Contact forces on a line: energy bounds for ABC with masses 6 : 1 : 4

Particles on a continuous line, at zero total momentum, have H = Σpᵢ²/2mᵢ − Σgᵢⱼ δ(xᵢ − xⱼ), with ħ = 1, masses m_A = 6, m_B = 1 and m_C = 4, and couplings g_AC = 1, g_BC = 4 and g_AB = 1, 2 or 5. Bound the bottom E of the spectrum of ABC, and test its stability.

Bounds given as decimals are rounded outwards (lower ones down, upper ones up), and decimal values of ε down. Percentages come from the printed numbers.

Pairs. If the kinetic energy is shared out as Σaᵢⱼpᵢⱼ², with pᵢⱼ conjugate to xᵢ − xⱼ, each attractive pair contributes at least −g²/4a. With μ the reduced mass, the naive a = 1/(4μ) drops the pairs' overall motion, and Hall and Post's a = (mᵢ + mⱼ)/(2μΣm) does not. Their optimized version also mixes spectators' momenta into each pᵢⱼ (particles are numbered alphabetically). Percentages are gaps to the best upper bound, relative to its size.
For g_AB = 1, the attractive pairs AB, AC and BC get a = (7/24, 5/48, 5/16) and E ≥ −6/7 − 12/5 − 64/5 = −562/35 (68%), or a = (49/132, 25/132, 25/88) and E ≥ −33/49 − 33/25 − 352/25 ≥ −16.074 (68%). With p₁₂ = (p₁ − p₂)/2 + (1/44)p₃, p₁₃ = (p₁ − p₃)/2 − (1/4)p₂ and p₂₃ = (p₂ − p₃)/2 − (4/15)p₁, the shares can be a = (0.17056, 0.13846, 0.56973), rounded down, and E ≥ −10.293 (7.5%).
For g_AB = 2, the attractive pairs AB, AC and BC get a = (7/24, 5/48, 5/16) and E ≥ −24/7 − 12/5 − 64/5 = −652/35 (53%), or a = (49/132, 25/132, 25/88) and E ≥ −132/49 − 33/25 − 352/25 ≥ −18.10 (49%). With p₁₂ = (p₁ − p₂)/2 + (1/12)p₃, p₁₃ = (p₁ − p₃)/2 − (1/8)p₂ and p₂₃ = (p₂ − p₃)/2 − (1/5)p₁, the shares can be a = (0.2892, 0.1121, 0.5108), rounded down, and E ≥ −13.52 (11%).
For g_AB = 5, the attractive pairs AB, AC and BC get a = (7/24, 5/48, 5/16) and E ≥ −150/7 − 12/5 − 64/5 = −1282/35 (51%), or a = (49/132, 25/132, 25/88) and E ≥ −825/49 − 33/25 − 352/25 ≥ −32.24 (33%). With p₁₂ = (p₁ − p₂)/2 + (1/6)p₃, p₁₃ = (p₁ − p₃)/2 + (1/10)p₂ and p₂₃ = (p₂ − p₃)/2 − (1/14)p₁, the shares can be a = (0.4393, 0.08629, 0.3986), rounded down, and E ≥ −27.16 (12%).

Orderings. Cut space into the orderings of the particles, and split each contact's g into shares y and y′ for the two orderings that meet there. In one ordering, give the particles numbers u that step up by y from left to right. Completing the squares |∂ᵢΨ + 2mᵢuᵢΨ|², with Σmu shifted to 0, absorbs those shares and leaves the energy ε = −2[Σmu² − (Σmu)²/Σm], so E ≥ min ε. One choice is y = g/2. Another is Barta's, 2mᵢuᵢ = −∂ᵢ ln ψ for ψ = exp(−Σκᵢⱼ|xᵢ − xⱼ|) with κ = μg, and then ε is ψ's local energy. Mirror images are counted together.
For g_AB = 1, κ = 6/7 (AB), 12/5 (AC) and 16/5 (BC).
ordering | ε for y = g/2 | 2mu from ψ | its ε
ABC | −335/11 | −114/35, −82/35, 28/5 | −7.549
ACB | −119/11 | −114/35, −4/5, 142/35 | −9.195
BAC | −23/11 | −142/35, −54/35, 28/5 | −12.349
Halving is limited by ABC, where u = (0, 1/2, 5/2) and E ≥ −2[101/4 − (21/2)²/11] = −335/11 (218%). Barta's choice is limited by BAC, and gives E ≥ −12.349 (29%).
For g_AB = 2, κ = 12/7 (AB), 12/5 (AC) and 16/5 (BC).
ordering | ε for y = g/2 | 2mu from ψ | its ε
ABC | −476/11 | −144/35, −52/35, 28/5 | −6.44
ACB | −119/11 | −144/35, −4/5, 172/35 | −13.57
BAC | −42/11 | −172/35, −24/35, 28/5 | −16.04
Halving is limited by ABC, where u = (0, 1, 3) and E ≥ −2[37 − 13²/11] = −476/11 (256%). Barta's choice is limited by BAC, and gives E ≥ −16.04 (32%).
For g_AB = 5, κ = 30/7 (AB), 12/5 (AC) and 16/5 (BC).
ordering | ε for y = g/2 | 2mu from ψ | its ε
ABC | −1079/11 | −234/35, 38/35, 28/5 | −8.24
ACB | −119/11 | −234/35, −4/5, 262/35 | −31.83
BAC | −159/11 | −262/35, 66/35, 28/5 | −32.24
Halving is limited by ABC, where u = (0, 5/2, 9/2) and E ≥ −2[349/4 − (41/2)²/11] = −1079/11 (305%). Barta's choice is limited by BAC, and gives E ≥ −32.24 (33%).

Best shares. Maximizing min ε, with y + y′ ≥ g at each contact, is a convex problem, whose solution is rounded here. The last column compares its multipliers with the orderings' probabilities in the best one-term trial state, each rounded so that they add up to 1. For g_AB = 1:
ordering | y | ε | probability
ABC | −0.69, 1.91 | −9.668 | 0.257 / 0.294
ACB | 0.28, 2.09 | −9.647 | 0.419 / 0.427
BAC | 1.69, 0.72 | −9.602 | 0.324 / 0.279
So E ≥ −9.668, and with six decimals in y, E ≥ −9.638 (0.68%, 0.05 s).
For g_AB = 2:
ordering | y | ε | probability
ABC | −0.11, 1.65 | −12.35 | 0.236 / 0.293
ACB | 0.34, 2.35 | −12.42 | 0.403 / 0.395
BAC | 2.11, 0.66 | −12.34 | 0.361 / 0.312
So E ≥ −12.42, and with six decimals in y, E ≥ −12.37 (1.8%, 0.02 s).
For g_AB = 5:
ordering | y | ε | probability
ABC | 1.62, 0.62 | −25.04 | 0.232 / 0.312
ACB | 0.44, 3.38 | −25.08 | 0.358 / 0.316
BAC | 3.38, 0.56 | −25.13 | 0.410 / 0.372
So E ≥ −25.13, and with six decimals in y, E ≥ −25.09 (3.6%, 0.01 s).

Upper bounds. The state exp(−Σ c × gap between neighbours) is continuous if each rate c depends only on the two groups that the gap separates, and an ordering then has weight Π1/c, as does its mirror image.
For g_AB = 1, ψ has c = 114/35 (A|BC), 142/35 (B|AC) and 28/5 (C|AB), and the weighted mean of its unrounded ε gives E ≤ −9.472. Rates (3.8, 4, 5.8) give −9.531, and a sum of six such terms gives −9.573 (0.8 s).
For g_AB = 2, ψ has c = 144/35 (A|BC), 172/35 (B|AC) and 28/5 (C|AB), and the weighted mean of its unrounded ε gives E ≤ −11.86. Rates (4.9, 4.6, 6.2) give −12.06, and a sum of six such terms gives −12.15 (0.8 s).
For g_AB = 5, ψ has c = 234/35 (A|BC), 262/35 (B|AC) and 28/5 (C|AB), and the weighted mean of its unrounded ε gives E ≤ −23.03. Rates (8.1, 6.8, 6.9) give −23.90, and a sum of six such terms gives −24.21 (0.8 s).

Result. The same method bounds the fragments, whose energies are the break-up thresholds. For g_AB = 1, −9.638 ≤ E ≤ −9.573. The thresholds obey E(BC) ≥ −32/5, E(AC) ≥ −6/5 and E(AB) ≥ −3/7, so ABC is stable by at least 3.1. For g_AB = 2, −12.37 ≤ E ≤ −12.15. The thresholds obey E(BC) ≥ −32/5, E(AB) ≥ −12/7 and E(AC) ≥ −6/5, so ABC is stable by at least 5.7. For g_AB = 5, −25.09 ≤ E ≤ −24.21. The thresholds obey E(AB) ≥ −75/7, E(BC) ≥ −32/5 and E(AC) ≥ −6/5, so ABC is stable by at least 13.